Necessary and sufficient conditions for the well (1 − r)²/(1 + r)⁶ to bind

In the continuum in three dimensions, H = −∇² − g v(r) (ħ = 1, mass ½), with v(r) = (1 − r)²/(1 + r)⁶. For angular momenta ℓ = 0, 1, 2, 3, 6, 7 and 10, bound the coupling at which the first bound state appears.

Bounds and their coefficients are rounded outwards (lower bounds down, sufficient couplings up). The table of lower bounds and the errors come from the printed numbers.

With t = ln r and λ = ℓ + ½, a sector binds exactly when some w(t), which stands for √r times the radial function, has ∫(w′² + λ²w²) dt < g∫q w² dt, where q = r²v. Hölder's inequality and the sharp Sobolev inequality on the line then require g^p I(p) ≥ C(2λ)^(2p−1), with I(p) = ∫q^p dt and C = p^p Γ(p)²/((p − 1)^(p−1) Γ(2p)) (Glaser–Martin–Grosse–Thirring). p = 1 is Bargmann's condition. Below, y = 1 + r.

I(1) = ∫₁^∞ [1/y³ − 5/y⁴ + 8/y⁵ − 4/y⁶] dy = 1/2 − 5/3 + 2 − 4/5 = 1/30 ≈ 0.0333333, so g ≥ 60λ
I(2) = ∫₁^∞ [1/y⁵ − 11/y⁶ + 51/y⁷ − 129/y⁸ + 192/y⁹ − 168/y¹⁰ + 80/y¹¹ − 16/y¹²] dy = 1/4 − 11/5 + 17/2 − 129/7 + 24 − 56/3 + 8 − 16/11 = 1/4620 ≈ 0.000216450, so g ≥ 156.97λ^(3/2)
I(3) = ∫₁^∞ [1/y⁷ − 17/y⁸ + 130/y⁹ − 590/y¹⁰ + 1765/y¹¹ − 3653/y¹² + 5336/y¹³ − 5500/y¹⁴ + 3920/y¹⁵ − 1840/y¹⁶ + 512/y¹⁷ − 64/y¹⁸] dy = 1/6 − 17/7 + 65/4 − 590/9 + 353/2 − 3653/11 + 1334/3 − 5500/13 + 280 − 368/3 + 32 − 64/17 = 1/612612 ≈ 1.63235×10⁻⁶, so g ≥ 163.99λ^(5/3)
I(4) = 1/76488984 ≈ 1.30738×10⁻⁸, so g ≥ 160.46λ^(7/4)
I(6) = 1/1093966309800 ≈ 9.14105×10⁻¹³, so g ≥ 151.44λ^(11/6)
p → ∞ is Hardy's bound. q peaks at r ≈ 3.73, where dq/dr = −2r(r − 1)(1 − 4r + r²)/(1 + r)⁷ vanishes, and q ≤ 1/108 gives g ≥ 108λ².

The resulting lower bounds on g are:
ℓ | p = 1 | 2 | 3 | 4 | 6 | ∞
0 | 30.0 | 55.4 | 51.6 | 47.7 | 42.4 | 27.0
1 | 90.0 | 288 | 322 | 326 | 318 | 243
2 | 150 | 620 | 755 | 797 | 812 | 675
3 | 210 | 1027 | 1323 | 1437 | 1505 | 1323
6 | 390 | 2601 | 3712 | 4245 | 4683 | 4563
7 | 450 | 3224 | 4712 | 5454 | 6088 | 6075
10 | 630 | 5340 | 8256 | 9827 | 11282 | 11907

Martin's s-wave condition is g² ∫v dr ∫r²v dr ≥ 1. Here ∫v dr = 1/3 − 1 + 4/5 = 2/15 ≈ 0.133333 and ∫r²v dr = 1 − 3 + 13/3 − 3 + 4/5 = 2/15 ≈ 0.133333, so g ≥ 7.4.

Any trial w gives a sufficient coupling, the left side's integral over the right's. Calogero's has a kink at r = R, and the Sobolev optimizers are smooth.
ℓ = 0: √min(r/R, R/r) with R = 0.27 gives 1/0.011111, or 90.1. sech²(ln(r)/4) gives (8/5)/0.0238196, or 67.2.
ℓ = 1: min(r/R, R/r)^(3/2) with R = 0.25 gives 3/0.0052687, or 570. sech²(3 ln(r/4.2)/4) gives (24/5)/0.0115017, or 418.
ℓ = 2: min(r/R, R/r)^(5/2) with R = 3.9 gives 5/0.0034544, or 1448. sech²(5 ln(r/4)/4) gives 8/0.00833391, or 960.0.
ℓ = 3: min(r/R, R/r)^(7/2) with R = 3.8 gives 7/0.0025471, or 2749. sech³(7 ln(r/4)/6) gives (64/5)/0.00745516, or 1717.0.
ℓ = 6: min(r/R, R/r)^(13/2) with R = 0.26 gives 13/0.0014073, or 9238. sech⁵(13 ln(r/3.9)/10) gives (6656/231)/0.00544116, or 5296.
ℓ = 7: min(r/R, R/r)^(15/2) with R = 0.26 gives 15/0.00122306, or 12265. sech⁸(15 ln(r/3.9)/16) gives (98304/2431)/0.00585573, or 6905.7.
ℓ = 10: min(r/R, R/r)^(21/2) with R = 0.28 gives 21/0.00087596, or 23974. sech⁸(21 ln(r/3.8)/16) gives (688128/12155)/0.00432569, or 13088.

A validated node count gives the true thresholds, and relative errors are measured from the middle of its interval. The table has them for the better upper bound and for the best finite p above. Its last columns share out the latter's loss, unless that is negligible, between the two inequalities, in the true state (uncertified).
ℓ | between | upper bound's error | p | its error | Hölder's share | Sobolev's
0 | 64.40 and 64.41 | 4.3% | 2 | 14% | 70% | 30%
1 | 396.4 and 396.5 | 5.4% | 4 | 18% | 37% | 63%
2 | 950.44 and 950.45 | 1.0% | 6 | 15% | 23% | 77%
3 | 1712.44 and 1712.45 | 0.27% | 6 | 12% | 8% | 92%
6 | 5279.7 and 5279.8 | 0.31% | 6 | 11% | 2% | 98%
7 | 6899.93 and 6899.94 | 0.084% | 6 | 12% | 4% | 96%
10 | 13056.2 and 13056.3 | 0.24% | 6 | 14% | 12% | 88%

Where the rounded working above lands on a short decimal, the bound is taken one unit further out, to allow for the digits not shown.